The saturation field of the spin-½ XXZ J₁–J₂ chain

Each site n ∈ ℤ has a spin Sₙ of length ½ (ħ = 1), and

H = H₀ − h Sᶻ_total, with H₀ = Σₙ [SˣₙSˣₙ₊₁ + SʸₙSʸₙ₊₁ + 1.5 (SᶻₙSᶻₙ₊₁ + SᶻₙSᶻₙ₊₂) + SˣₙSˣₙ₊₂ + SʸₙSʸₙ₊₂].

Bracket h_sat, the least h at which the polarized state is a ground state.

Upper bounds are rounded up, after adding a tiny safety margin.

The polarized state has ⟨H₀⟩ = 0.75 per site. A magnon (one spin lowered by a step) of momentum k costs h + T(k), with T(k) = −3 + cos k + cos 2k.

With u = cos k, h + T = h + 2u² + u − 4. This is h − 1 at k = 0 and h − 3 at k = π. Over all k, the largest root in h occurs at cos k = −1/4. Below it a magnon lowers the energy, so h_sat ≥ h₁ = 4.125, where h + T = 2(u + 0.25)².

For each spin let ν = ½ − Sᶻ and β = S⁺. Then, summing the quadratic form over sites, H = const + β†(h + T)β + V, with

V = Σₙ 1.5 (νₙνₙ₊₁ + νₙνₙ₊₂).

At h = 4.125, with |A|² = A†A, β†(h + T)β = Σₙ [(1/8) |2S⁺ₙ + S⁺ₙ₊₁ + 2S⁺ₙ₊₂|²]. Every part is nonnegative at h₁, so h_sat = h₁ exactly.

For comparison, H is the sum of the translates of

K = (1/2) (Sˣ₁Sˣ₂ + Sʸ₁Sʸ₂ + Sˣ₂Sˣ₃ + Sʸ₂Sʸ₃) + (3/4) (Sᶻ₁Sᶻ₂ + Sᶻ₂Sᶻ₃) + Sˣ₁Sˣ₃ + Sʸ₁Sʸ₃ + (3/2) Sᶻ₁Sᶻ₃ − h[(1/3) (Sᶻ₁ + Sᶻ₂ + Sᶻ₃)],

whose polarized state lies below all its states with 1, 2 and 3 magnons beyond h ≈ 4.87500, 2.438 and 0.000, so h_sat ≤ 4.87501. Adding to K the best terms that cancel between translates gives 4.12501.

With coupling g on SᶻₙSᶻₙ₊₁ + SᶻₙSᶻₙ₊₂, the cluster S₁…S₅ confirms each h₁ as h_sat to 0.00001:

g | h₁ | reached at
0.375 | 1.875 | cos k = −1/4
0.75 | 2.625 | cos k = −1/4
2.25 | 5.625 | cos k = −1/4
3 | 7.125 | cos k = −1/4
4.5 | 10.125 | cos k = −1/4